Bottom of the lowest band, from local energies, in a body-centred tetragonal lattice with space group I4/mcm

A particle in the infinite continuum has H = −∇² + V, where

V = 10 C₁
C₁ = sin 2x sin y cos z − sin x sin 2y cos z

The coordinates are the phases bᵢ·r of the conventional cell's reciprocal basis, so ∇² = ∂x² + ∂y² + 0.75∂z², with energies in units of ħ²b₁²/2m. Reciprocal vectors G = (h, j, l) have integer entries with h + j + l even, and |G|² = h² + j² + 0.75l². Bound the least energy E₀, which is measured from V's mean.

Bounds are rounded outwards (lower ones down, upper ones up). Percentages come from the printed numbers.

Term by term V ≥ −(10×2) = −20, and subdividing the cell proves V ≥ v = −15.4. To improve on E₀ ≥ −15.4, write H = (∇ + ∇S)†·(∇ + ∇S) + ε, with S real and periodic. Here ε = V + ∇²S − |∇S|² is the local energy of exp(−S). The first term is nonnegative and annihilates exp(−S), so min ε ≤ E₀ ≤ max ε (Barta).

Build S from C₁. Each symmetrized wave C below has −∇²C = tC, so its coefficient in ∇Cᵢ·∇Cⱼ is that in CᵢCⱼ times (tᵢ + tⱼ − t)/2.

wave | t | size at most
C₁ | 5.75 | 2
C₂ = cos x cos y | 2 | 1
C₃ = cos 2z | 3 | 1
C₄ = cos 2x + cos 2y | 4 | 2
C₅ = cos x cos y cos 2z | 5 | 1
C₆ = cos 2x cos 2z + cos 2y cos 2z | 7 | 2
C₇ = cos 3x cos y + cos x cos 3y | 10 | 2
C₈ = cos 3x cos y cos 2z + cos x cos 3y cos 2z | 13 | 2
C₉ = cos 4x + cos 4y | 16 | 2
C₁₀ = cos 3x cos 3y | 18 | 1
C₁₁ = cos 4x cos 2z + cos 4y cos 2z | 19 | 2
C₁₂ = cos 4x cos 2y + cos 2x cos 4y | 20 | 2
C₁₃ = cos 3x cos 3y cos 2z | 21 | 1
C₁₄ = cos 4x cos 2y cos 2z + cos 2x cos 4y cos 2z | 23 | 2

C₁² = 1/4 − (1/4) C₂ + (1/4) C₃ − (1/8) C₄ − (1/4) C₅ − (1/8) C₆ + (1/4) C₇ + (1/4) C₈ − (1/8) C₉ − (1/4) C₁₀ − (1/8) C₁₁ + (1/8) C₁₂ − (1/4) C₁₃ + (1/8) C₁₄, so |∇C₁|² = 23/16 − (19/16) C₂ + (17/16) C₃ − (15/32) C₄ − (13/16) C₅ − (9/32) C₆ + (3/16) C₇ − (3/16) C₈ + (9/32) C₉ + (13/16) C₁₀ + (15/32) C₁₁ − (17/32) C₁₂ + (19/16) C₁₃ − (23/32) C₁₄

For S = s₁C₁, ε has mean −1.4375 s₁², and its terms include C₁ times 10 − 5.75 s₁.

The coefficient 40/23 would make ∇²S cancel V. Tuned for a term-by-term estimate, S = 0.45 C₁ gives
ε = −0.29109375 + 7.4125 C₁ + 0.24046875 C₂ − 0.21515625 C₃ + 0.094921875 C₄ + 0.16453125 C₅ + 0.056953125 C₆ − 0.03796875 C₇ + 0.03796875 C₈ − 0.056953125 C₉ − 0.16453125 C₁₀ − 0.094921875 C₁₁ + 0.107578125 C₁₂ − 0.24046875 C₁₃ + 0.145546875 C₁₄.
The waves add up to at most 17.116 in size, so E₀ ≥ −17.41, which is no better than v.

Tuned for the true minimum, S = 0.83 C₁ gives
ε = −0.99029375 + 5.2275 C₁ + 0.81806875 C₂ − 0.73195625 C₃ + 0.322921875 C₄ + 0.55973125 C₅ + 0.193753125 C₆ − 0.12916875 C₇ + 0.12916875 C₈ − 0.193753125 C₉ − 0.55973125 C₁₀ − 0.322921875 C₁₁ + 0.365978125 C₁₂ − 0.81806875 C₁₃ + 0.495146875 C₁₄.
Subdivision proves −8.39 ≤ ε ≤ 8.1 everywhere.

Since min ε is concave in S, it can be maximized numerically, and then proved by subdivision. The listed waves join S in order of their terms' sizes in the last ε above. The shortfall is measured from the upper end of −5.459 ≤ E₀ ≤ −5.458, which Ritz's method and a Schur complement give in 667 fully symmetric functions (the ground state is positive, so it has that symmetry).

waves in S | rounded coefficient of C₁ | E₀ ≥ | relative shortfall | time
C₁ | 0.83 | −8.39 | 54% | 77 ms
+ C₂, C₁₄ | 1.0 | −7.53 | 38% | 0.97 s
+ C₃, C₁₂, C₁₃ | 1.1 | −6.53 | 20% | 0.5 s
+ C₄, C₅, C₆, C₇, C₈, C₉, C₁₀, C₁₁ | 1.1 | −6.17 | 13% | 0.8 s
+ 14 more from the previous row's ε | 1.3 | −5.74 | 5.2% | 1.4 s

Second-order perturbation theory gives −10²×(1/4)/5.75 ≈ −4.348, which is provably too high, by about 20% of |E₀|.

Scale V by λ, and compare the first row's bound and relative shortfall with those of the Schur complement on the 6 functions of least t, which lowers λV among the rest to a floor proved afresh for each λ. Barta's bounds use the unrounded coefficients.

λ | E₀ at most | floor of λV | rounded coefficient in S | Barta | Schur
0.25 | −0.2956 | −3.85 | 0.34 | −1.110 (276%) | −0.3013 (1.9%)
1 | −5.458 | −15.4 | 0.83 | −8.39 (54%) | −9.27 (70%)
4 | −40.4 | −61.6 | 1.8 | −45.8 (13%) | −62.2 (54%)
16 | −202.8 | −247 | 3.9 | −212.6 (4.8%) | −283 (40%)

Barta's bound is the higher only at λ = 1, 4 and 16.